A sum of squares for two coupled anharmonic coordinates

(a) A particle in two dimensions has H = −∇² + V with V = x⁴/4 + y⁴/2 + 4x² + xy/4 (ħ²/2m = 1). E₀ is its lowest energy. Enclose E₀ between a sum of squares and a Gaussian.
(b) As in (a), with V = x⁴/4 + 2y⁴ + 4x² + xy/4.
(c) As in (a), with V = x⁴/4 + 9y⁴ + 4x² + xy/4.

Bounds are rounded outwards (lower ones down, upper ones up). Gaps and percentages come from the rounded numbers as printed.

(a) For any real vector field W, H = ΣAᵢ†Aᵢ + U with Aᵢ = ∂ᵢ + Wᵢ and U = V + div W − |W|². So E₀ ≥ min U.

W = (x, y) has div W = 2 and |W|² = x² + y², so
  U = x⁴/4 + y⁴/2 + 3x² + xy/4 − y² + 2
    = (1/4)(x² − y² + 1)² + (1/4)(y² − 1)² + (1/2)(xy + 1/4)² + 5x²/2 + 47/32
and E₀ ≥ 47/32 > 1.468.

W = (2x, 3y/4) has div W = 11/4 and |W|² = 4x² + 9y²/16, so
  U = x⁴/4 + y⁴/2 + xy/4 − 9y²/16 + 11/4
    = (1/4)(x² − y²/2)² + (7/16)(y² − 9/14)² + (1/4)(xy + 1/2)² + 1123/448
and E₀ ≥ 1123/448 > 2.506.

W = (2x + y/20, x/20 + 4y/5) has div W = 14/5 and |W|² = 1601x²/400 + 7xy/25 + 257y²/400, so
  U = x⁴/4 + y⁴/2 − x²/400 − 3xy/100 − 257y²/400 + 14/5
    = (1/4)(x² − y²/2 − 1/200)² + (7/16)(y² − 103/140)² + (1/4)(xy − 3/50)² + 2242/875
and E₀ ≥ 2242/875 > 2.562.

Upper bound. Let ψ² be Gaussian with covariance C = [[α, κ], [κ, β]] and mean 0, so that its kinetic energy is tr C⁻¹/4. Here ⟨V⟩ = 3α²/4 + 3β²/2 + 4α + κ/4. With α = 1/4, β = 1/2 and κ = 0, E₀ ≤ (1 + 1/2) + (3/64 + 3/8 + 1) = 187/64 < 2.922.

So 2.562 ≤ E₀ ≤ 2.922, a gap of 12% of the zero-point energy. Numerically (uncertified) E₀ ≈ 2.8851. On the same scale the lower bounds 1.468, 2.506 and 2.562 miss it by 49%, 13% and 11%, and the upper by 1.3%.

(b) W = (3x/2, 3y/2) has div W = 3 and |W|² = 9x²/4 + 9y²/4, so
  U = x⁴/4 + 2y⁴ + 7x²/4 + xy/4 − 9y²/4 + 3
    = (1/4)(x² − 2y² + 3/2)² + (y² − 3/8)² + (xy + 1/8)² + x² + 73/32
and E₀ ≥ 73/32 > 2.281.

W = (2x, 5y/4) has div W = 13/4 and |W|² = 4x² + 25y²/16, so
  U = x⁴/4 + 2y⁴ + xy/4 − 25y²/16 + 13/4
    = (1/4)(x² − y²)² + (7/4)(y² − 25/56)² + (1/2)(xy + 1/4)² + 5143/1792
and E₀ ≥ 5143/1792 > 2.869.

W = (2x + y/30, x/30 + 7y/6) has div W = 19/6 and |W|² = 3601x²/900 + 19xy/90 + 613y²/450, so
  U = x⁴/4 + 2y⁴ − x²/900 + 7xy/180 − 613y²/450 + 19/6
    = (1/4)(x² − 2y²/5 − 1/450)² + (49/25)(y² − 73/210)² + (1/5)(xy + 7/72)² + 210811/72000
and E₀ ≥ 210811/72000 > 2.927.

Upper bound. Here ⟨V⟩ = 3α²/4 + 6β² + 4α + κ/4. With α = 1/4, β = 1/4 and κ = 0, E₀ ≤ (1 + 1) + (3/64 + 3/8 + 1) = 219/64 < 3.422.

So 2.927 ≤ E₀ ≤ 3.422, a gap of 15% of the zero-point energy. Numerically (uncertified) E₀ ≈ 3.3800. On the same scale the lower bounds 2.281, 2.869 and 2.927 miss it by 33%, 15% and 13%, and the upper by 1.2%.

(c) W = (2x, 2y) has div W = 4 and |W|² = 4x² + 4y², so
  U = x⁴/4 + 9y⁴ + xy/4 − 4y² + 4
    = (1/4)(x² − 2y²)² + 8(y² − 1/4)² + (xy + 1/8)² + 223/64
and E₀ ≥ 223/64 > 3.48.

Upper bound. Here ⟨V⟩ = 3α²/4 + 27β² + 4α + κ/4. With α = 1/4, β = 1/6 and κ = 0, E₀ ≤ (1 + 3/2) + (3/64 + 3/4 + 1) = 275/64 < 4.30.

So 3.48 ≤ E₀ ≤ 4.30, a gap of 19% of the zero-point energy. Numerically (uncertified) E₀ ≈ 4.250. On the same scale the lower bound misses it by 18%, and the upper by 1.2%.